Ising model on the ABC-stacked triangular lattice: how to share the energy among clusters

The infinite ABC-stacked triangular lattice consists of the integer points (x, y, z) with x − y ≡ z mod 3, with metric R² = x² + xy + y² + 4z². Each site has a spin σ = ±1, and H = Σ J σᵢσⱼ − Σ h σᵢ, counting each pair once, with couplings labelled by symmetry class.

class | R² | example | pairs per site
1 | 3 | (0,0,0) to (1,1,0) | 3
2 | 5 | (0,0,0) to (1,0,1) | 3

Bound the ground-state energy per site, E₀, for (J₁, J₂, h) = (3, 1, 11), (2, 1, 14) and (3, −1, 1).

Lower bounds given as decimals are rounded down. Gaps come from the printed bounds.

With spatial averages M = ⟨σ⟩ and C = ⟨σᵢσⱼ⟩, the energy per site is E = 3J₁C₁ + 3J₂C₂ − hM. If a cluster's energy ε averages to E over its symmetry images, then E₀ ≥ min ε. Equal shares divide each coefficient by the number of such terms in the cluster. Optimized shares, from a linear program, move weight between terms that are congruent under the lattice's symmetries. Consistent marginals also allow differences of congruent products that are not in H, which average to zero too. Every bound is checked exactly on all states. The clusters need not be nested, and a site's letter also stands for its value.

sites | cluster | terms in M, C₁, C₂ | states up to symmetry
6 | a (0,0,0), b (1,1,0), c (−1,2,0), d (1,0,1), e (−1,1,1), f (0,2,1) | 6, 6, 6 | 13
8 | a (0,1,−1), b (0,0,0), c (1,1,0), d (−1,2,0), e (1,0,1), f (−1,1,1), g (0,2,1), k (0,1,2) | 8, 6, 12 | 46
10 | a (0,0,0), b (1,1,0), c (−1,2,0), d (2,2,0), e (0,3,0), f (1,0,1), g (−1,1,1), k (2,1,1), l (0,2,1), m (1,3,1) | 10, 14, 11 | 288
13 | a (2,0,−1), b (0,1,−1), c (1,2,−1), d (2,−1,0), e (0,0,0), f (3,0,0), g (1,1,0), k (−1,2,0), l (2,2,0), m (0,3,0), o (1,0,1), p (2,1,1), r (0,2,1) | 13, 18, 18 | 828

The 6-site cluster can be checked by hand. The table below lists its states up to symmetry, with their sums of the terms in M, C₁, C₂, and their energies.
For (3, 1, 11), equal shares for (M, C₁, C₂) are (−11/6, 3/2, 1/2), which gives ε₁ ≥ −23/3.
For (2, 1, 14), equal shares are (−7/3, 1, 1/2), which gives ε₂ ≥ −23/3.
For (3, −1, 1), equal shares are (−1/6, 3/2, −1/2), which gives ε₃ ≥ −13/3.

abcdef | sums of its terms | 6ε₁ | 6ε₂ | 6ε₃
++++++ | 6, 6, 6 | 6 | −30 | 30
+++++− | 4, 2, 2 | −20 | −38 | 8
++++−− | 2, 2, −2 | −10 | −22 | 22
+++−−− | 0, 6, −6 | 36 | 18 | 72
++−++− | 2, −2, 2 | −34 | −34 | −26
++−+−− | 0, −2, 2 | −12 | −6 | −24
++−−++ | 2, −2, −2 | −46 | −46 | −14
++−−+− | 0, −2, −2 | −24 | −18 | −12
++−−−− | −2, 2, −2 | 34 | 34 | 26
+−−+−− | −2, −2, 2 | 10 | 22 | −22
+−−−−+ | −2, −2, −2 | −2 | 10 | −10
+−−−−− | −4, 2, 2 | 68 | 74 | 16
−−−−−− | −6, 6, 6 | 138 | 138 | 42

For (3, 1, 11), take σ = −1 only where y ≡ 0 mod 3 (3-site cell). Its moments (M, C₁, C₂) are (1/3, −1/3, 1/9), so E₀ ≤ −19/3. The table gives a lowest state of each cluster under equal shares, and its lower bounds. Gaps, in brackets, are relative to the ordering energy (a uniformly random configuration’s energy minus this one’s), 19/3. Consistent marginals gain nothing over optimized shares on these clusters. An entry “same” repeats the bound to its left.

sites | lowest state | equal | optimized
6 | ++−−++ | −23/3 (21%) | same
8 | +++−−+++ | −17/2 (34%) | −19/3
10 | +−++++++−+ | −7.068 (12%) | −19/3
13 | ++−+++−+++++− | −257/39 (4.0%) | −19/3

So E₀ = −19/3. On 8 sites equal shares pick +++−−+++, which, averaged over the cluster's symmetries, gives ⟨b⟩ = 1/3 but ⟨a⟩ = 1, although these are congruent.

For (2, 1, 14), take σ = −1 only at (0,0,0), with periods (2,0,−1), (2,−2,1), (0,2,1) (4-site cell). Its moments are (1/2, 0, 0), so E₀ ≤ −7. Gaps, in brackets, are relative to the ordering energy, 7. Consistent marginals gain nothing over optimized shares on these clusters.

sites | lowest state | equal | optimized
6 | ++−−++ | −23/3 (9.5%) | same
8 | +++−−+++ | −9 (29%) | −7
10 | +−++++++−+ | −8.439 (21%) | −7
13 | ++++++−++++++ | −115/13 (26%) | −7

So E₀ = −7. On 8 sites equal shares pick +++−−+++, which gives ⟨be⟩ = −1/3 but ⟨ab⟩ = 1/3.

For (3, −1, 1), take σ = −1 only where x + z ≡ 0 mod 2 (2-site cell). Its moments are (0, −1/3, 1/3), so E₀ ≤ −4. Gaps, in brackets, are relative to the ordering energy, 4. Consistent marginals gain nothing over optimized shares on these clusters.

sites | lowest state | equal | optimized
6 | ++−++− | −13/3 (8.3%) | same
8 | +++−++−+ | −9/2 (13%) | −4
10 | ++−−++−−++ | −4.876 (22%) | −4
13 | ++−+−−+++−++− | −178/39 (14%) | −4

So E₀ = −4.

The linear programs for the two largest clusters took 0.2 s on 10 sites and 0.3 s on 13 sites.